A quantum dot of 19 unit cubes in four layers

Layer 1:
· · · · ·
· · · · ·
· · · · ·
A B · · ·

Layer 2:
· · · · ·
· · · · ·
C D E · ·
F G H · ·

Layer 3:
· · I · ·
· J K L ·
· M N O P
· Q R · ·

Layer 4:
· · · · ·
· · S · ·
· · · · ·
· · · · ·

Layers are stacked along z, with x to the right and y up the page. Bound the lowest eigenvalue λ of the continuum −∇² in the union of A to S, with ψ = 0 on its surface. Which shared faces matter most to the lower bound?

Bounds are rounded outwards (lower ones down, upper ones up). Gaps and losses come from the printed bounds.

Enlarging the dot lowers λ, so the enclosing 5×4×4 box gives λ ≥ π²(1/25 + 1/16 + 1/16) ≥ 1.628. The ball of the same volume 19, with a radius just under 1.6554, lies lower too (Faber–Krahn), so λ ≥ π²/1.6554² ≥ 3.601. Along a wall-to-wall chord of length ℓ, the kinetic energy is at least π²/ℓ² per unit probability. Summed over the axis-parallel chords through a point, 1/ℓ² is 1/16 + 1/16 + 1/4 = 3/8 in N; 1/16 + 1/9 + 1/4 = 61/144 in K and M; 1/9 + 1/9 + 1/4 = 17/36 in G and Q; 1/16 + 1/4 + 1/4 = 9/16 in R; 1/9 + 1/4 + 1/4 = 11/18 in D, E, F and H; 1/9 + 1/9 + 1 = 11/9 in J; and no less in A, B, C, I, L, O, P and S. So λ ≥ 3π²/8 ≥ 3.701.

A plane section, which costs at least its own lowest level (certified separately), can replace two of the chords. Each cube then pays for its section and for the chord normal to it.

normal | sections and their lower bounds | a cheapest cube | λ ≥
x | BDGJMQ 4.48; EHIKNRS 4.65; ACF 9.58; LO 12.33; P 19.73 | M: 4.48 + π²/16 | 5.09
y | ABFGHQR 3.68; CDEMNOP 4.49; JKLS 8.10; I 19.73 | R: 3.68 + π²/16 | 4.29
z | IJKLMNOPQR 2.54; CDEFGH 3.56; AB 12.33; S 19.73 | Q: 2.54 + π²/9 | 3.63

The inscribed 2×2×2 box DEGHMNQR gives λ ≤ 3π²/4 ≤ 7.403. A better trial state mixes the normalized ground states of four boxes, each extended by zero: u₁ on DEGHMNQR (2×2×2, level 7.403), u₂ on CDEFGH (3×2×1, level 13.44), u₃ on JKLMNO (3×2×1, level 13.44) and u₄ on ABFG (2×1×2, level 14.81). Where they overlap, (∫uᵢuⱼ, ∫∇uᵢ·∇uⱼ) is (0.486, 2.94) for u₁u₂; (0.154, 0.170) for u₁u₃; (0.0608, −0.150) for u₁u₄; (0.291, 1.77) for u₂u₄. These are rounded to the safe side, and ψ = 20u₁ + 2u₂ + 3u₃ + 2u₄ has ∫ψ² ≥ 481.552 and ∫|∇ψ|² ≤ 3452.92, so λ ≤ 7.171.

Hersch's method gives each shared face its own number p, and adds p∫ψ² over that face to the energy on one side and −p∫ψ² on the other, which changes nothing in total. Each cube then separates into intervals with these Robin coefficients at their ends (∞ at walls), and λ is at least the lowest cube's level. The table gives each interval's two coefficients and its ground state, with rounded constants and coordinates measured within the cube, and adds up the exact levels, each rounded down.

cube | x ends: ground state | y | z | level ≥
A | (∞, −1): x | (∞, ∞): sin(πy) | (∞, −2): sinh(1.92z) | 9.86 − 3.67 = 6.19
B | (1, ∞): sin(2.03(1−x)) | (∞, ∞): sin(πy) | (∞, −2.8): sinh(2.78z) | 4.11 + 9.86 − 7.72 = 6.25
C | (∞, −2.1): sinh(2.03x) | (−0.7, ∞): sin(0.921(1−y)) | (∞, ∞): sin(πz) | −4.12 + 0.84 + 9.86 = 6.58
D | (2.1, 0.1): sin(1.15x + 0.50) | (−0.2, ∞): sin(1.43(1−y)) | (∞, 0.2): sin(1.69z) | 1.33 + 2.05 + 2.85 = 6.23
E | (−0.1, ∞): sin(1.50(1−x)) | (0.2, ∞): sin(1.69(1−y)) | (∞, −0.6): sin(1.05z) | 2.26 + 2.85 + 1.10 = 6.21
F | (∞, −1.7): sinh(1.55x) | (∞, 0.7): sin(1.92y) | (2, ∞): sin(2.29(1−z)) | −2.42 + 3.68 + 5.23 = 6.49
G | (1.7, 0.3): cos(1.20x − 0.96) | (∞, 0.2): sin(1.69y) | (2.8, 0.4): sin(1.39z + 0.46) | 1.44 + 2.85 + 1.93 = 6.22
H | (−0.3, ∞): sin(1.35(1−x)) | (∞, −0.2): sin(1.43y) | (∞, 0): sin(πz/2) | 1.82 + 2.05 + 2.46 = 6.33
I | (∞, ∞): sin(πx) | (−3.6, ∞): sinh(3.59(1−y)) | (∞, ∞): sin(πz) | 9.86 − 12.93 + 9.86 = 6.79
J | (∞, −0.6): sin(1.05x) | (−2.2, ∞): sinh(2.14(1−y)) | (∞, ∞): sin(πz) | 1.10 − 4.58 + 9.86 = 6.38
K | (0.6, 1.8): cos(1.35x − 0.42) | (−1.5, 3.6): sinh(1.43(1−y) + 0.42) | (∞, 3.6): sin(2.53z) | 1.81 − 2.04 + 6.39 = 6.16
L | (−1.8, ∞): sinh(1.68(1−x)) | (−1.2, ∞): sinh(0.790(1−y)) | (∞, ∞): sin(πz) | −2.82 − 0.63 + 9.86 = 6.41
M | (∞, 0.1): sin(1.63x) | (0.2, 2.2): sin(1.22(1−y) + 0.51) | (−0.2, ∞): sin(1.43(1−z)) | 2.66 + 1.49 + 2.05 = 6.20
N | (−0.1, 2.8): sin(1.10(1−x) + 0.38) | (0.4, 1.5): cos(1.21y − 0.32) | (0.6, ∞): sin(1.88(1−z)) | 1.22 + 1.46 + 3.53 = 6.21
O | (−2.8, 3.6): sinh(2.80(1−x) + 1.0) | (∞, 1.2): sin(2.09y) | (∞, ∞): sin(πz) | −7.83 + 4.37 + 9.86 = 6.40
P | (−3.6, ∞): sinh(3.59(1−x)) | (∞, ∞): sin(πy) | (∞, ∞): sin(πz) | −12.93 + 9.86 + 9.86 = 6.79
Q | (∞, 0.1): sin(1.63x) | (∞, −0.2): sin(1.43y) | (−0.4, ∞): sin(1.26(1−z)) | 2.66 + 2.05 + 1.59 = 6.30
R | (−0.1, ∞): sin(1.50(1−x)) | (∞, −0.4): sin(1.26y) | (0, ∞): cos(πz/2) | 2.26 + 1.59 + 2.46 = 6.31
S | (∞, ∞): sin(πx) | (∞, ∞): sin(πy) | (−3.6, ∞): sinh(3.59(1−z)) | 9.86 + 9.86 − 12.93 = 6.79

Hence λ ≥ 6.16, set by K, which beats the planes' 5.09. Subdividing tightens this. Each row below uses the optimal p on its grid for the lower bound, and Rayleigh–Ritz with piecewise triquadratic functions for the upper one. Graded parts grow as 1:3:5 from both ends.

parts per side | numbers p | functions | lower | upper | gap/upper | time
1 | 27 | 57 | 6.26 | 6.89 | 9.1% | 20 ms
2 equal | 336 | 787 | 6.48 | 6.79 | 4.6% | 80 ms
4 equal | 3168 | 7911 | 6.61 | 6.76 | 2.2% | 0.7 s
4 graded | 3168 | 7911 | 6.651 | 6.751 | 1.5% | 0.7 s
6 graded | 11232 | 28667 | 6.695 | 6.745 | 0.74% | 6.8 s

The undivided cubes give 6.263 with optimal p. Here one face at a time is held at p = 0, a plain Neumann cut, and the others are re-optimized.

face | size of its best p | λ ≥ | loss
B–G | 2.79 | 5.963 | 0.300
N–O | 2.83 | 6.014 | 0.249
F–G | 1.76 | 6.069 | 0.194
C–D | 2.18 | 6.084 | 0.179
K–N | 1.50 | 6.090 | 0.173
J–M | 2.21 | 6.092 | 0.171
K–S | 3.68 | 6.098 | 0.165
E–N | 0.61 | 6.157 | 0.106
A–F | 2.01 | 6.213 | 0.050
G–Q | 0.45 | 6.222 | 0.041
K–L | 1.84 | 6.232 | 0.031
G–H | 0.36 | 6.238 | 0.025
N–R | 0.37 | 6.238 | 0.025
I–K | 3.68 | 6.247 | 0.016

No other face costs more than the last row. The largest p, 3.68 at I–K (tied with two others), isn't the most needed: its two cubes hold 0.8% of the best trial state, and those of B–G hold 15%.